Casimir bounds for a Heisenberg magnet on the infinite square–octagon lattice

Site i has spin sᵢ and spin vector Sᵢ (ħ = 1), for which its name also stands. Letters name the sites of a cell, subscripts give the cell's coordinates, and H is the sum of h over all translations. Enclose the ground-state energy per cell, e₀, for
  (a) h = a₀₀·b₀₀ + b₀₀·c₀₀ + c₀₀·d₀₀ + a₀₀·d₀₀ + a₁₀·c₀₀ + b₀₁·d₀₀, with all spins 3/2
  (b) h = 3a₀₀·b₀₀ + 3b₀₀·c₀₀ + 3c₀₀·d₀₀ + 3a₀₀·d₀₀ + 2a₁₀·c₀₀ + 2b₀₁·d₀₀, with all spins 1/2
  (c) h = a₀₀·b₀₀ + b₀₀·c₀₀ + c₀₀·d₀₀ + a₀₀·d₀₀ + 3a₁₀·c₀₀ + 3b₀₁·d₀₀, with all spins 1/2
  (d) h = a₀₀·b₀₀ + b₀₀·c₀₀ + c₀₀·d₀₀ + a₀₀·d₀₀ + a₁₀·c₀₀ + b₀₁·d₀₀, with all spins 1/2

Bounds are rounded outwards (lower ones down, upper ones up). Percentages come from the rounded numbers as printed.

(a) Giving each term its own lowest eigenvalue, e₀ ≥ −45/2. Larger blocks can do better, and the addition of angular momenta solves some of them. Translates of a term count as the same term.

If the spins of two groups of sites add up to p ≥ q, the scalar product of their spin vectors is at least −q(p + 1). Allowing stars (a site with some of its neighbours), write h as the sum of the left sides in
  (1/2)a₁₀·(c₀₀ + b₁₀ + d₁₀) ≥ −(1/2)·(3/2)·(11/2) = −33/8
  (1/2)b₀₁·(d₀₀ + a₀₁ + c₀₁) ≥ −33/8
  (1/2)c₀₀·(b₀₀ + d₀₀ + a₁₀) ≥ −33/8
  (1/2)d₀₀·(a₀₀ + c₀₀ + b₀₁) ≥ −33/8
The shared terms add up: 1/2 + 1/2 = 1 for a₁₀·c₀₀, a₀₀·b₀₀, a₀₀·d₀₀, b₀₁·d₀₀, b₀₀·c₀₀, c₀₀·d₀₀. So e₀ ≥ −33/2 = −16.5. Allowing bipartite blocks (two groups with every bond between them) gains nothing.

For an upper bound, take the state, repeated under the translations (x, y) with x + y even, with
  c₁₀ + b₂₀ + d₂₀ + a₃₀ (spin 6) and a₂₀ + c₂₀ (spin 3) coupled to spin 3 up, with scalar product −21 and ⟨c₁₀ᶻ⟩ = ⟨b₂₀ᶻ⟩ = ⟨d₂₀ᶻ⟩ = ⟨a₃₀ᶻ⟩ = 21/16, ⟨a₂₀ᶻ⟩ = ⟨c₂₀ᶻ⟩ = −9/8
  b₁₀ᶻ = d₁₀ᶻ = −3/2
In a group of sites at its largest spin p, Sᵢ acts as sᵢ/p times the group's spin, and an inner bond gives sᵢsⱼ. The moments follow from a rule: if spins p and q are coupled to total spin S with Sᶻ = S, the first has the mean z component [S(S+1) + p(p+1) − q(q+1)]/(2S + 2). A bond between separate factors of the state gives ⟨Sᵢᶻ⟩⟨Sⱼᶻ⟩. Two cells give e₀ ≤ [−21/8 − 21/8 − 21/8 − 21/8 − 21/8 + (21/16)·(−3/2) + (21/16)·(−3/2) + (−3/2)·(21/16) + (21/16)·(−3/2) + (21/16)·(−3/2) − 21/8 + (−3/2)·(21/16)]/2 = −441/32 ≤ −13.7812.

Hence −16.5 ≤ e₀ ≤ −13.7812, a gap of 20% of the trial energy's depth below the spectrum's mean (at 0).

(b) Term by term, e₀ ≥ −12.

Allowing stars, write h as the sum of the left sides in
  a₁₀·(c₀₀ + b₁₀ + d₁₀) ≥ −(1/2)·(5/2) = −5/4
  2b₀₁·(d₀₀ + a₀₁ + c₀₁) ≥ −2·(1/2)·(5/2) = −5/2
  c₀₀·(b₀₀ + d₀₀ + a₁₀) ≥ −5/4
  2d₀₀·(a₀₀ + c₀₀) ≥ −2·(1/2)·2 = −2
Here 1 + 1 = 2 for a₁₀·c₀₀; 1 + 2 = 3 for a₀₀·b₀₀, a₀₀·d₀₀, c₀₀·d₀₀; 2 + 1 = 3 for b₀₀·c₀₀. So e₀ ≥ −7. Allowing bipartite blocks gains nothing.

For an upper bound, take the state, repeated in every cell, with
  b₀₀ + d₀₀ (spin 1) and a₀₀ + c₀₀ (spin 1) coupled to spin 0, with scalar product −2
This gives ⟨h⟩ = 3·(−1/2) + 3·(−1/2) + 3·(−1/2) + 3·(−1/2) = −6.

Hence −7 ≤ e₀ ≤ −6, a gap of 17% of the trial energy's depth below the spectrum's mean (at 0).

(c) Term by term, e₀ ≥ −15/2.

Allowing stars, write h as the sum of the left sides in
  a₁₀·c₀₀ ≥ −(1/2)·(3/2) = −3/4
  3b₀₁·d₀₀ ≥ −3·(1/2)·(3/2) = −9/4
  a₁₀·(c₀₀ + b₁₀ + d₁₀) ≥ −5/4
  c₀₀·(b₀₀ + d₀₀ + a₁₀) ≥ −5/4
Here 1 + 1 + 1 = 3 for a₁₀·c₀₀. So e₀ ≥ −11/2 = −5.5. Allowing bipartite blocks gains nothing.

For an upper bound, take the state, repeated in every cell, with
  the singlets c₀₀·a₁₀ = d₀₀·b₀₁ = −3/4
This gives ⟨h⟩ = 3·(−3/4) + 3·(−3/4) = −9/2 = −4.5.

Hence −5.5 ≤ e₀ ≤ −4.5, a gap of 22% of the trial energy's depth below the spectrum's mean (at 0).

(d) Term by term, e₀ ≥ −9/2.

Allowing stars, write h as the sum of the left sides in
  (1/2)a₁₀·(c₀₀ + b₁₀ + d₁₀) ≥ −(1/2)·(1/2)·(5/2) = −5/8
  (1/2)b₀₁·(d₀₀ + a₀₁ + c₀₁) ≥ −5/8
  (1/2)c₀₀·(b₀₀ + d₀₀ + a₁₀) ≥ −5/8
  (1/2)d₀₀·(a₀₀ + c₀₀ + b₀₁) ≥ −5/8
Here 1/2 + 1/2 = 1 for a₁₀·c₀₀, a₀₀·b₀₀, a₀₀·d₀₀, b₀₁·d₀₀, b₀₀·c₀₀, c₀₀·d₀₀. So e₀ ≥ −5/2 = −2.5. Allowing bipartite blocks gains nothing.

For an upper bound, take the state, repeated in every cell, with
  b₀₀ + d₀₀ (spin 1) and a₀₀ + c₀₀ (spin 1) coupled to spin 0, with scalar product −2
This gives ⟨h⟩ = −1/2 − 1/2 − 1/2 − 1/2 = −2.

Hence −2.5 ≤ e₀ ≤ −2, a gap of 25% of the trial energy's depth below the spectrum's mean (at 0).